Band bottom of a hexagonal array of quantum dots with space group P6₃/mmc

A particle in the infinite continuum has H = −∇²/(4π²) + V. The cell is spanned by two unit vectors 120° apart and a perpendicular one of length 1.6. With centres in fractional coordinates, V = −2.5 in balls of radius 0.34 centred at (1/3, 2/3, 1/4) and (2/3, 1/3, 3/4); and V = 0 elsewhere. Bound its least energy E₀.

Bounds are rounded outwards (lower ones down, upper ones up), and each term in a sum's upper bound is rounded up. Percentage widths come from the printed numbers.

The balls fill f = 2×(4π/3)×0.34³/(1.6×√3/2) ≈ 0.23763 of the cell. So ⟨V⟩ ≈ −0.5941, its variance is σ² ≈ 1.1323, and −2.5 ≤ E₀ ≤ −0.594. Wave vectors are listed in the reciprocal basis, so exp(2πi G·r) is periodic for integers G = (h, j, l), and |G|² = (4/3)[h² + hj + j² + (75/256)l²]. The ground state is periodic, and every wave but the constant has kinetic energy t = |G|² ≥ 0.390625. Temple's bound fails, since 0.390625 − 2.5 doesn't exceed ⟨V⟩. Capping all those t at 0.390625 lowers H to 0.390625 + V minus 0.390625 times the projector on the constant. So E is a lower bound if 0.390625 + V − E is positive, with harmonic mean at least 0.390625. At E = −2.215 that mean is 1/(0.23763/0.105625 + 0.76237/2.605625) ≈ 0.3933.

The Fourier coefficients are V(G) = V f F S, where F = 3(sin x − x cos x)/x³ at x = 2π|G| × radius, and S is the mean of exp(−2πi G·r) over the centres. Let w sum |V(G)|² over a set of equivalent G, so that by Parseval the w total σ². Among the first shells, it vanishes for (0, 0, 1), (0, 0, 3) and (1, 1, 1). Off the constant, H ≥ t − 2.5, so by the Schur complement any E below −2.109375 with Σ w/(t − 2.5 − E) ≤ ⟨V⟩ − E is a lower bound. Try E = −2.11, with F and w calculated from unrounded values:

G | count | t | x | F | S | w | w/(t − 0.39) ≤
(1, 0, 0) | 6 | 4/3 | 2.47 | 0.510 | −0.5 | 0.1376 | 0.1459
(0, 0, 2) | 2 | 1.5625 | 2.67 | 0.446 | −1 | 0.1406 | 0.1200
(1, 0, 1) | 12 | 331/192 | 2.80 | 0.405 | −0.866 | 0.52052 | 0.3903
(1, 0, 2) | 12 | 139/48 | 3.64 | 0.170 | 0.5 | 0.0307 | 0.0123
(1, 1, 0) | 6 | 4 | 4.27 | 0.035 | 1 | 0.00262 | 0.0008

The remaining 0.3003, or 27% of σ², has t ≥ 931/192 and adds at most 0.0674. The total, 0.7367, is under ⟨V⟩ − E ≥ 1.5159, so E₀ ≥ −2.11, which beats −2.215.

In real space, cut out a ball of radius 0.493 around each dot, with a free (Neumann) wall, which can only lower the energy. These don't overlap, and H ≥ 0 between them. At E = −1.404 the radial solution sin(qr)/r has q ≈ 6.578, no node, and u′/u ≈ −8.11 at r = 0.34. The outer solution, with decay rate 7.445 and no slope at the wall, has the lower value −8.12 there. Joined, they make a positive u with Hu ≥ Eu, so E₀ ≥ −1.404, which is better than −2.11.

Now keep all waves below t = Λ, and write [g] for a function's matrix in them. Schur's bound subtracts ([V²] − [V]²)/(Λ − 2.5 − E) from [V]. Capping the kinetic energy at Λ replaces [V] by [1/(Λ + V − E)]⁻¹ − Λ + E, since a positive g is at least [1/g]⁻¹. Either way, E is a lower bound if t plus that matrix has no eigenvalue below E.

waves | Λ | Ritz (upper) | Schur | capped | width/(⟨V⟩ − E₀) | time
1 | 0.391 | −0.59 | −2.66 | −2.22 | 220% | 3 ms
23 | 2.90 | −1.25 | −1.59 | −1.43 | 24% | 4 ms
43 | 4.39 | −1.317 | −1.421 | −1.387 | 9.4% | 6 ms
135 | 8.85 | −1.322 | −1.362 | −1.355 | 4.4% | 27 ms
391 | 52/3 | −1.333 | −1.345 | −1.344 | 1.5% | 0.2 s
989 | 31.1 | −1.3359 | −1.3402 | −1.3400 | 0.55% | 2.8 s

So −1.3400 ≤ E₀ ≤ −1.3359. The table's percentages take ⟨V⟩ − E₀ as 0.7418. From 135 waves on, the width falls about as Λ^−1.7. The Ritz state has kinetic energy 0.67, and 80% of its weight in the balls, which fill 24%.

Second-order perturbation theory has Σw/t ≈ 0.1032 + 0.0900 + 0.3019 + 0.0106 + 0.0007, plus at most 0.0620. Its energy, in [−1.163, −1.100], is provably too high.

At other strengths:

V scaled by | ⟨V⟩ | capped, one wave | E₀ from 391 waves
−1 | 0.594 | 0.082 | [0.3026, 0.3083]
0.25 | −0.149 | −0.386 | [−0.1878, −0.1870]
1 | −0.594 | −2.215 | [−1.344, −1.333]
4 | −2.376 | −9.706 | [−8.405, −8.352]